Adding strictly correlated electrons to 6 sites of a triangular lattice

A finite lattice model has any number of electrons, at most one per site. Along two unit vectors at 60°, the sites are A (1,0), B (0,1), C (1,1), D (0,2), E (1,2), F (0,3):

   A
  B C
   D E
    F

The Coulomb pair energy 60/r is rounded to w = 60, 35, 30, 23 at squared distances r² = 1, 3, 4, 7. For 0 ≤ x ≤ 0.9 the mean occupations are ρ = A x, B 0.5, C 0.1 + x, D 0.7, E 0.4, F 0.5. A plan is a mixture of configurations (lists of occupied sites) with these means, and V(x) is the least mean repulsion of any plan.

The pair energies are
   B  C  D  E  F
A 60 60 35 30 23
B    60 60 35 30
C       60 60 35
D          60 60
E             60

Lower bounds. For a potential u on the sites, let c be the least of repulsion minus summed u over the 64 configurations. Averaging over a plan gives V(x) ≥ c + Σ u_i ρ_i(x), a line of slope u_A + u_C. Each u below is optimal at the stated x, and a configuration that attains c is in brackets.
1. At x = 0, u = (63, 95, 95, 120, 95, 90) has c = 118 − 273 = −155 (ADF) and Σuρ = 224 + 158x, so V ≥ 69 + 158x.
2. At x = 0.9, u = (155, 185, 210, 190, 155, 123) has c = 335 − 740 = −405 (ABCD) and Σuρ = 370 + 365x, so V ≥ −35 + 365x.
3. Lines 1 and 2 cross at x ≈ 0.50, where u = (125, 155, 178, 178, 153, 123) has c = 280 − 611 = −331 (ABDE) and Σuρ = 342.6 + 303x, so V ≥ 11.6 + 303x.
4. Lines 1 and 3 cross at x ≈ 0.40, where u = (90, 120, 127, 150, 102, 95) has c = 125 − 342 = −217 (ADE) and Σuρ = 266 + 217x, so V ≥ 49 + 217x.
5. Lines 2 and 3 cross at x ≈ 0.75, where u = (145, 170, 195, 175, 150, 118) has c = 268 − 628 = −360 (ABCF) and Σuρ = 346 + 340x, so V ≥ −14 + 340x.
6. Lines 1 and 4 cross at x ≈ 0.34, where u = (65, 95, 102, 125, 102, 95) has c = 125 − 292 = −167 (ADE) and Σuρ = 233.5 + 167x, so V ≥ 66.5 + 167x.
7. Lines 3 and 4 cross at x ≈ 0.43, where u = (118, 148, 155, 178, 130, 123) has c = 273 − 574 = −301 (ACDF) and Σuρ = 327.6 + 273x, so V ≥ 26.6 + 273x.
8. Lines 3 and 5 cross at x ≈ 0.69, where u = (130, 155, 178, 173, 148, 118) has c = 280 − 606 = −326 (ABDE) and Σuρ = 334.6 + 308x, so V ≥ 8.6 + 308x.
9. Lines 2 and 5 cross at x = 0.84, where u = (145, 175, 200, 180, 155, 123) has c = 268 − 643 = −375 (ABCF) and Σuρ = 357 + 345x, so V ≥ −18 + 345x.
10. Lines 1 and 6 cross at x ≈ 0.28, where u = (65, 95, 97, 120, 97, 90) has c = 125 − 282 = −157 (ADE) and Σuρ = 225 + 162x, so V ≥ 68 + 162x.
11. Lines 5 and 8 cross at x ≈ 0.71, where u = (143, 168, 191, 173, 148, 118) has c = 268 − 620 = −352 (ABCF) and Σuρ = 342.4 + 334x, so V ≥ −9.6 + 334x.

Upper bounds. At both ends, and wherever the highest line changes, a plan attains it:
x = 0: 0.4 DE + 0.3 BF + 0.2 BDF + 0.1 CD costs 0.4·60 + 0.3·30 + 0.2·150 + 0.1·60 = 69.
Lines 1 and 10, x = 1/4 = 0.25: 0.25 ADF + 0.25 BCF + 0.2 BDE + 0.15 DE + 0.1 CD + 0.05 BE costs 0.25·118 + 0.25·125 + 0.2·155 + 0.15·60 + 0.1·60 + 0.05·35 = 108.5.
Lines 10 and 6, x = 1.5/5 = 0.3: 0.3 BCF + 0.2 ADF + 0.2 BDE + 0.1 ADE + 0.1 CD + 0.1 DE costs 0.3·125 + 0.2·118 + 0.2·155 + 0.1·125 + 0.1·60 + 0.1·60 = 116.6.
Lines 6 and 4, x = 17.5/50 = 0.35: 0.3 BCF + 0.2 ADE + 0.2 BDE + 0.15 ADF + 0.1 CD + 0.05 CDF costs 0.3·125 + 0.2·125 + 0.2·155 + 0.15·118 + 0.1·60 + 0.05·155 = 124.95.
Lines 4 and 7, x = 22.4/56 = 0.4: 0.3 ADE + 0.3 BCF + 0.1 ADF + 0.1 BCD + 0.1 BDE + 0.1 CDF costs 0.3·125 + 0.3·125 + 0.1·118 + 0.1·180 + 0.1·155 + 0.1·155 = 135.8.
Lines 7 and 3, x = 15/30 = 0.5: 0.3 ADE + 0.3 BCF + 0.2 ACDF + 0.1 BCD + 0.1 BDE costs 0.3·125 + 0.3·125 + 0.2·273 + 0.1·180 + 0.1·155 = 163.1.
Lines 3 and 8, x = 3/5 = 0.6: 0.3 ACDF + 0.2 ADE + 0.2 BCF + 0.1 ABDE + 0.1 BCD + 0.1 BCE costs 0.3·273 + 0.2·125 + 0.2·125 + 0.1·280 + 0.1·180 + 0.1·155 = 193.4.
Lines 8 and 11, x = 18.2/26 = 0.7: 0.4 ACDF + 0.2 ABDE + 0.2 BCE + 0.1 ACD + 0.1 BCF costs 0.4·273 + 0.2·280 + 0.2·155 + 0.1·155 + 0.1·125 = 224.2.
Lines 11 and 5, x = 4.4/6 = 11/15: 13/30 ACDF + 7/30 BCE + 1/6 ABDE + 1/15 ABCF + 1/15 ACD + 1/30 BCD costs (13/30)·273 + (7/30)·155 + (1/6)·280 + (1/15)·268 + (1/15)·155 + (1/30)·180 = 706/3.
Lines 5 and 9, x = 4/5 = 0.8: 0.3 ACDF + 0.2 ABCF + 0.2 ACDE + 0.1 ABDE + 0.1 BCD + 0.1 BCE costs 0.3·273 + 0.2·268 + 0.2·305 + 0.1·280 + 0.1·180 + 0.1·155 = 258.
Lines 9 and 2, x = 17/20 = 0.85: 0.3 ABCF + 0.3 ACDE + 0.2 ACDF + 0.1 BCD + 0.05 ABDE + 0.05 BCDE costs 0.3·268 + 0.3·305 + 0.2·273 + 0.1·180 + 0.05·280 + 0.05·335 = 275.25.
x = 0.9: 0.3 ABCF + 0.3 ACDE + 0.2 ACDF + 0.1 ABCD + 0.1 BCDE costs 0.3·268 + 0.3·305 + 0.2·273 + 0.1·335 + 0.1·335 = 293.5.
Mixing neighbouring plans attains it in between, so V is exact throughout. Its greatest sag below its end-to-end chord is 32.98, and relative to that the largest gap was 47% with 2 lines, 10% with 3, 6.7% with 4, 5.9% with 5 or 6, 1.4% with 7, 0.61% with 8 and 0.49% with 9 or 10.

At a kink two potentials are optimal, so their difference stops a combination of counts n from fluctuating:
x | slope | in every optimal plan
0.25 | 158 → 162 | n(ACE) = 1
0.3 | 162 → 167 | n(CDEF) = 2
0.35 | 167 → 217 | n(ABCD) = 2
0.4 | 217 → 273 | n(ABCDEF) = 3
0.5 | 273 → 303 | 23n(CE) + 7n(AB) = 30
0.6 | 303 → 308 | n(A) − n(DEF) = −1
0.7 | 308 → 334 | n(ABC) = 2
11/15 | 334 → 340 | 2n(C) + n(ABDE) = 4
0.8 | 340 → 345 | n(BCDEF) = 3
0.85 | 345 → 365 | n(ABCD) = 3
For any bias b between 217 and 273, V(x) − bx is least at x = 0.4. Of the slope's overall rise of 207, the kink where the total number is sharp carries 56 at x = 0.4 (three electrons).